Ground-state bootstrap of two coupled Kerr oscillators and one linear mode

Bosonic modes a, b and c have, with no cut-off on the number of quanta,
  H = a†²a² − 2a†a + b†²b² − 2b†b + 4c†c + (a†b† + ab) + (b†c† + bc) + (a†c† + ac).
Bound its lowest eigenvalue E₀ on both sides.

Bounds, including derived ones, are rounded outwards (lower ones down, upper ones up). Widths and growth factors come from the printed numbers.

Means are taken in a ground state, averaged over (a, b, c) → (−a, −b, −c), (a, b) → (b, a) and complex conjugation, so they are real. The equations of motion are
  [a, H] = 2a†a² − 2a + b† + c†
  [b, H] = 2b†b² + a† − 2b + c†
  [c, H] = a† + b† + 4c
Stationarity, ⟨[O, H]⟩ = 0, gives
  O = a²: 4⟨a†a³⟩ − 2⟨a²⟩ + 2⟨b†a⟩ + 2⟨c†a⟩ = 0
  O = ab: 2⟨a†a²b⟩ + 2⟨b†ab²⟩ + ⟨a†a⟩ − 4⟨ab⟩ + ⟨c†a⟩ + ⟨b†b⟩ + ⟨c†b⟩ + 1 = 0
  O = c²: 2⟨c†a⟩ + 2⟨c†b⟩ + 8⟨c²⟩ = 0
  O = bc: 2⟨b†b²c⟩ + ⟨b†a⟩ + ⟨c†a⟩ + ⟨b†b⟩ + 2⟨bc⟩ + ⟨c†c⟩ + 1 = 0
  O = ac: 2⟨a†a²c⟩ + ⟨a†a⟩ + ⟨b†a⟩ + 2⟨ac⟩ + ⟨c†b⟩ + ⟨c†c⟩ + 1 = 0
No operator lowers the ground energy, so ⟨O†[H, O]⟩ ≥ 0:
  O = a: −2⟨a†²a²⟩ + 2⟨a†a⟩ − ⟨ab⟩ − ⟨ac⟩ ≥ 0
  O = a†: 2⟨a†²a²⟩ + 2⟨a†a⟩ + ⟨ab⟩ + ⟨ac⟩ − 2 ≥ 0
  O = c: −⟨ac⟩ − ⟨bc⟩ − 4⟨c†c⟩ ≥ 0
  O = c†: ⟨ac⟩ + ⟨bc⟩ + 4⟨c†c⟩ + 4 ≥ 0
  O = a†a: −⟨ab⟩ − ⟨ac⟩ ≥ 0
  O = a†b: 2⟨a†²b†a²b⟩ − 2⟨a†b†²ab²⟩ − ⟨a†a²b⟩ + 4⟨a†b†ab⟩ − ⟨a†abc⟩ + ⟨b†ab²⟩ + ⟨b†abc⟩ − 2⟨b†²b²⟩ − 2⟨ab⟩ − ⟨bc⟩ ≥ 0

For a short certificate, H equals −10.1 + Σ v†Gv, where the positive pivots of G's Gaussian elimination show that it is a sum of squares:
  v = (ab, b†b, b†a, a†b, a†a, 1), G = [0.459, 0, 0, 0, 0, 1; 0, 1, −0.0886, 0.0886, −0.2554, −1.63945; 0, −0.0886, 0.0259, 0, 0.0886, −0.036; 0, 0.0886, 0, 0.0259, −0.0886, −0.0358; 0, −0.2554, 0.0886, −0.0886, 1, −1.63945; 1, −1.63945, −0.036, −0.0358, −1.63945, 9.594], pivots ≈ 0.46, 1.0, 0.018, 0.015, 0.081, 0.096
    v†Gv = a†²a² + b†²b² − 2.253a†a + (a†b† + ab) − 0.249(a†b + b†a) − 2.253b†b + 9.594
  v = (c, b†, a†), G = [4, 1, 1; 1, 0.253, 0.249; 1, 0.249, 0.253], pivots ≈ 4.0, 0.0030, 0.0027
    v†Gv = 0.253a†a + 0.249(a†b + b†a) + (a†c† + ac) + 0.253b†b + (b†c† + bc) + 4c†c + 0.506
So E₀ ≥ −10.1.

By themselves, squares O†O with O above weight 2 add nothing, since their leading terms can't cancel. They count in the rows that impose both ⟨O†O⟩ ≥ 0 and ⟨O†[H, O]⟩ ≥ 0. The weights are 1 for a and b and 2 for c. The table has the least and greatest ⟨H⟩ that the constraints allow, for all O up to a weight, from exactly checked semidefinite duals. The width between them is relative to 2.30, the best upper bound's gain over the best coherent state, whose energy is about −6.125.

constraints | free moments | lower | upper | width | seconds
squares only | 19 | −8.89 | none | — | 0.03
both, weight 2 | 28 | −8.89 | −2.90 | 2.6 | 0.09
both, weight 3 | 84 | −8.502 | −6.14 | 1.0 | 0.5
both, weight 4 | 201 | −8.4328 | −8.19 | 0.11 | 9

A trial state with 18 oscillator states a mode gives E₀ ≤ −8.4295. With constraints left out at weight 3, each bound's distance from the opposite end of the best interval, [−8.4328, −8.4295], grows by the factor in brackets:

restriction | lower | upper
O above weight 2 only annihilates | −8.89 (×6.4) | −2.90 (×2.4)
O above weight 2 has at most one creation operator | −8.59 (×2.2) | −3.32 (×2.2)
no O above weight 2 mixes modes | −8.77 (×4.7) | −3.42 (×2.2)
⟨O†[H, O]⟩ ≥ 0 only to weight 2, stationarity kept | −8.73 (×4.1) | −3.30 (×2.2)
⟨O†O⟩ only to weight 2 | −8.83 (×5.5) | −5.65 (×1.2)

With ⟨H⟩ at most the trial state's energy, the constraints bound other means, beside uncertified values.

mean of | certified at weight 3 | an optimum with squares only
a†a | [1.97, 2.10] | 2.09
c†c | [0.34, 0.46] | 0.54
a†²a² | [2.57, 3.00] | 2.80
a†² + a² | [−2.25, −1.24] | −1.91
a†b + b†a | [1.5, 2.9] | 2.39
a†b† + ab | [−4.05, −3.75] | −3.97
a†b†ab | [4.32, 4.77] | 4.67

The best coherent state, rounded to a = −1.3i, b = −1.3i and c = −0.7i, gives E₀ ≤ −6.107. On the Fock states |1, 1, 0⟩, |2, 2, 0⟩, |2, 3, 1⟩, |3, 2, 1⟩, |3, 3, 0⟩,
  H = [−4, 2, 0, 0, 0; 2, −4, √3, √3, 3; 0, √3, 2, 0, 0; 0, √3, 0, 2, 0; 0, 3, 0, 0, 0],
and the vector (−0.63, 1, −0.19, −0.19, −0.42) gives E₀ ≤ −7.1. The ratio ⟨a†²a²⟩/⟨a†a⟩² is in [0.58, 0.78], so the number distribution is narrower than Poisson's.